Ranking 4 shapes of H₆⁵⁺

Shape I: Sites 1–6 are fixed at (0,1,0), (1,0,1), (1,2,1), (2,1,0), (2,3,0) and (3,2,1), in units of 1.8/√3.
Shape II: Sites 1–6 are fixed at (0,2,2), (1,1,1), (2,0,0), (2,0,2), (3,1,1) and (4,2,2), in units of 1.8/√3.
Shape III: Sites 1–6 are fixed at (0,0,0), (1,1,1), (2,2,0), (3,1,1), (4,2,0) and (5,3,1), in units of 1.8/√3.
Shape IV: Sites 1–6 are fixed at (0,0,1), (0,2,1), (1,1,0), (1,3,2), (2,0,1) and (3,1,2), in units of 1.8/√3.
Each site holds a proton. An electron in ℝ³ has H = −½Δ − Σ Zᵢ/rᵢ in atomic units, Zᵢ being the 6 charges and rᵢ its distances to them. How do I, II, III and IV rank by the ground energy E, and by E + U with the nuclear repulsion U?

Bounds are rounded outwards (lower ones down, upper ones up). Differences and the percentage come from the printed bounds.

First, each one's point group, its repulsion, and the upper bound from an atomic orbital exp(−Zᵢrᵢ) on the best site:
I (C₂h): U = 7/1.8 + 4/√4.32 + 2/√8.64 + 2/√11.88 is in [7.074062, 7.074063]. Site 3 feels the potential 3/1.8 + 2/2.08 ≈ 2.63, and gives E ≤ −2.95.
II (Cs): U = 6/1.8 + 2/√4.32 + 2/√8.64 + 2/√11.88 + 2/3.6 + 1/√17.28 is in [6.352374, 6.352375]. Site 2 feels the potential 3/1.8 + 1/2.08 + 1/3.45 ≈ 2.44, and gives E ≤ −2.78.
III (Ci): U = 5/1.8 + 2/√4.32 + 2/√8.64 + 3/√11.88 + 2/√21.6 + 1/√37.8 is in [5.883811, 5.883812]. Site 3 feels the potential 2/1.8 + 1/2.08 + 1/2.94 + 1/3.45 ≈ 2.22, and gives E ≤ −2.60.
IV (Cs): U = 5/1.8 + 2/√4.32 + 4/√8.64 + 4/√11.88 is in [6.261373, 6.261374]. Site 3 feels the potential 3/1.8 + 2/2.94 ≈ 2.35, and gives E ≤ −2.71.

By Lieb's monotonicity theorem, E can't fall if none of the 15 distances shrinks.
E(I) ≤ E(III): sending I's sites 1–6 to III's 1, 2, 4, 3, 5, 6 stretches R₁₃ from 1.8 to 3.45, R₁₄ from 2.08 to 2.94, R₁₅ from 2.94 to 4.65, R₁₆ from 3.45 to 6.15, R₂₆ from 2.94 to 4.65, R₃₆ from 2.08 to 2.94 and 1 more.
E(I) ≤ E(IV): sending I's sites 1–6 to IV's 2, 4, 3, 1, 5, 6 stretches R₂₃ from 2.08 to 2.94, R₂₄ from 1.8 to 3.45, R₃₆ from 2.08 to 2.94 and R₄₆ from 1.8 to 3.45.

Write E = −k²/2. Relative to −½Δ + k²/2, each k/rᵢ has the eigenvalue 1/n on the nth shell of Sturmians (hydrogen orbitals with exponent k) about its site. Raising these to 1/(N+1) past shell N can only strengthen the attraction, and dropping them only weaken it, so finite matrices enclose E (Birman–Schwinger). The table has these enclosures, and how many of the 6 pairs they order.
N | I | II | III | IV | by E | by E+U | time
2 | [−3.94, −2.26] | [−3.88, −2.06] | [−3.82, −1.87] | [−3.83, −1.96] | 0 | 0 | 0.1 s
4 | [−3.44, −3.28] | [−3.24, −2.94] | [−3.05, −2.63] | [−3.14, −2.87] | 3 | 3 | 0.1 s
6 | [−3.414, −3.387] | [−3.192, −3.149] | [−2.975, −2.899] | [−3.094, −3.054] | 6 | 5 | 0.2 s
8 | [−3.408, −3.395] | [−3.184, −3.167] | [−2.964, −2.940] | [−3.086, −3.069] | 6 | 5 | 0.7 s
10 | [−3.4057, −3.3992] | [−3.1812, −3.1724] | [−2.960, −2.948] | [−3.0828, −3.0740] | 6 | 5 | 2.9 s

N = 10 leaves open II/IV in E + U. The ground state is invariant under its point group, and the same shells give a floor ρ under the second invariant level. So an invariant Gaussian trial function with variance σ² has Temple's E ≥ ⟨H⟩ − σ²/(ρ − ⟨H⟩).
II: 390 functions (26 s) give E ≤ ⟨H⟩ ≤ −3.1780403 and σ² ≤ 4.45×10⁻⁵; with ρ = −2.36, E(II) ≥ −3.1780403 − 4.45×10⁻⁵/0.8180403 ≥ −3.178095.
IV: 390 functions (24 s) give E ≤ ⟨H⟩ ≤ −3.0795549 and σ² ≤ 4.16×10⁻⁵; with ρ = −2.42, E(IV) ≥ −3.0795549 − 4.16×10⁻⁵/0.6595549 ≥ −3.079618.

With the best bounds above, the differences in E are II − I in [0.2211, 0.2277], IV − II in [0.09842, 0.09855] and III − IV in [0.119, 0.132]. So I < II < IV < III. The widest enclosure is 2.7% of the least difference between I and III, 0.4392. The differences in E + U are II − III in [0.238, 0.251], IV − II in [0.00742, 0.00755] and I − IV in [0.4865, 0.4932]. So III < II < IV < I. II beats IV although its nuclei repel more.